The one-dimensional soft-Coulomb model of [He–H–He–H]²⁺

Four electrons on a continuous line repel by w(r) = 1/√(r² + 2.25), in atomic units. Fixed nuclei of charges 2, 1, 2 and 1 at x = −3.5, −1, 2 and 3.5 attract each with v(x) = −2/√((x + 3.5)² + 2.25) − 1/√((x + 1)² + 2.25) − 2/√((x − 2)² + 2.25) − 1/√((x − 3.5)² + 2.25). E is the lowest singlet, and E′ the lowest triplet. Nuclear repulsion is not included.

Bounds, including those on v, orbital energies and Onsager's cost, are rounded outwards (lower ones down, upper ones up). Gaps and the percentage recovered come from the printed numbers.

Cutting the line at ±13 with Neumann conditions can only lower E, and v ≥ −0.484 outside. With one, two, three or four electrons out there, their repulsion dropped and the rest bounded as below, the energy is at least −5.455 − 0.484 = −5.939, −4.021 − 2 × 0.484 = −4.989, −2.211 − 3 × 0.484 = −3.663 or −4 × 0.484 = −1.936. So a lower bound for |x| < 13 holds on the whole line, up to −5.939.

At the nuclei, v(−3.5) = −4/3 − 1/√8.5 − 2/√32.5 − 1/√51.25 = −2.167, v(−1) = −2/√8.5 − 2/3 − 2/√11.25 − 1/√22.5 = −2.160, v(2) = −2/√32.5 − 1/√11.25 − 4/3 − 1/√4.5 = −2.454 and v(3.5) = −2/√51.25 − 1/√22.5 − 2/√4.5 − 2/3 = −2.100. Inside the cuts, orbitals 1 to 6 have energies of at least −2.211, −2.021, −1.768, −1.495, −1.222, −0.995. Dropping w gives E ≥ −2 × 2.211 − 2 × 2.021 = −8.464.

Onsager: w is positive definite, so the four electrons with countercharges 1.1, 0.9, 1.1 and 0.6 at −3.5, −1, 2 and 3.5 have energy ≥ 0, self-terms included. In place of their repulsion, v becomes −0.9/√((x + 3.5)² + 2.25) − 0.1/√((x + 1)² + 2.25) − 0.9/√((x − 2)² + 2.25) − 0.4/√((x − 3.5)² + 2.25), at a cost of ½(4 + 1.1² + 0.9² + 1.1² + 0.6²)w(0) + 0.66w(1.5) + 0.99w(2.5) + 0.99w(3) + 0.54w(4.5) + 1.21w(5.5) + 0.66w(7) ≤ 3.895. The new levels inside the cuts give E ≥ −2 × 0.813 − 2 × 0.689 − 3.895 = −6.899, recovering 81% of w's effect (about 1.94).

A preliminary trial state gives E ≤ −6.52. Bazley's inequality w ≥ P[P(w + c)⁻¹P]⁻¹P − c holds for any projection P and shift c > 0. If P keeps the orbital products with energy under the cutoff −6.52 + 6c, all others stay at or above −6.52, and a finite matrix gives the bound. Projected singly, the pairs in the orbitals (1,1,2,2), even or odd under exchange, would trade means for harmonic means:
pair | number | ⟨w⟩ | 1/⟨1/(w + 0.02)⟩ − 0.02
(1,1) even | 1 | 0.485 | 0.432
(1,2) odd | 3 | 0.324 − 0.060 ≈ 0.264 | 0.237
(1,2) even | 1 | 0.324 + 0.060 ≈ 0.384 | 0.311
(2,2) even | 1 | 0.423 | 0.336
First order is about −8.464 + 0.485 + 3 × 0.264 + 0.384 + 0.423 ≈ −6.380. The cutoff −6.4 keeps 100 singlets and gives −6.527. The best trial state's main configurations in the first eight orbitals have these uncertified weights.
orbitals | energy | in that matrix's lowest state | in the best trial state
(1,1,2,2) | −2 × 2.211 − 2 × 2.021 = −8.464 | 0.7595 | 0.7586
(1,2,2,3) | −2.211 − 2 × 2.021 − 1.768 = −8.021 | 0.0814 | 0.0802
(1,1,2,3) | −2 × 2.211 − 2.021 − 1.768 = −8.211 | 0.0703 | 0.0697
(1,1,2,4) | −2 × 2.211 − 2.021 − 1.495 = −7.938 | 0.0588 | 0.0592
(1,2,2,4) | −2.211 − 2 × 2.021 − 1.495 = −7.748 | 0.0059 | 0.0062
(1,2,2,5) | −2.211 − 2 × 2.021 − 1.222 = −7.475 | 0.0051 | 0.0054
(1,1,2,6) | −2 × 2.211 − 2.021 − 0.995 = −7.438 | 0.0032 | 0.0034
all others | – | 0.0158 | 0.0173

Rayleigh–Ritz with walls at ±13 gives upper bounds, and gaps are relative to w's effect, 1.94.
c | cutoff | Neumann states | lower | upper | gap | time
0.02 | −6.4 | 100 | −6.5269 | −6.5227 | 0.22% | 60 ms
0.15 | −5.62 | 296 | −6.5244 | −6.5231 | 0.067% | 0.11 s
0.3 | −4.72 | 862 | −6.52371 | −6.52332 | 0.020% | 0.38 s
So −6.52371 ≤ E ≤ −6.52332. The trial state has ⟨Σw⟩ ≈ 1.82 and largest natural occupations 1.984, 1.966, 0.035, 0.012, with 1.29, 0.81, 1.22 and 0.68 electrons nearest to x = −3.5, −1, 2 and 3.5.

The same method encloses the other state.
state | bound without w (inside the cuts) | main orbitals and weight | lower | upper | minus E
lowest triplet | −8.211 | (1,1,2,3), 77% | −6.31803 | −6.31761 | [0.20529, 0.20610]

Moving the four nuclei gives:
spacings | nuclear repulsion | that plus E | E′ − E
1.5, 2, 0.5 | 4.8693 | [−2.69449, −2.69394] | [0.30657, 0.30852]
2, 2.5, 1 | 4.0521 | [−2.95594, −2.95550] | [0.25661, 0.25814]
2.5, 3, 1.5 | 3.416925 | [−3.10679, −3.10639] | [0.20529, 0.20610]
3, 3.5, 2 | 2.9283 | [−3.18054, −3.17984] | [0.15980, 0.16180]
4, 4.5, 3 | 2.2527 | [−3.20286, −3.20185] | [0.09876, 0.10127]
The total falls at each step outwards.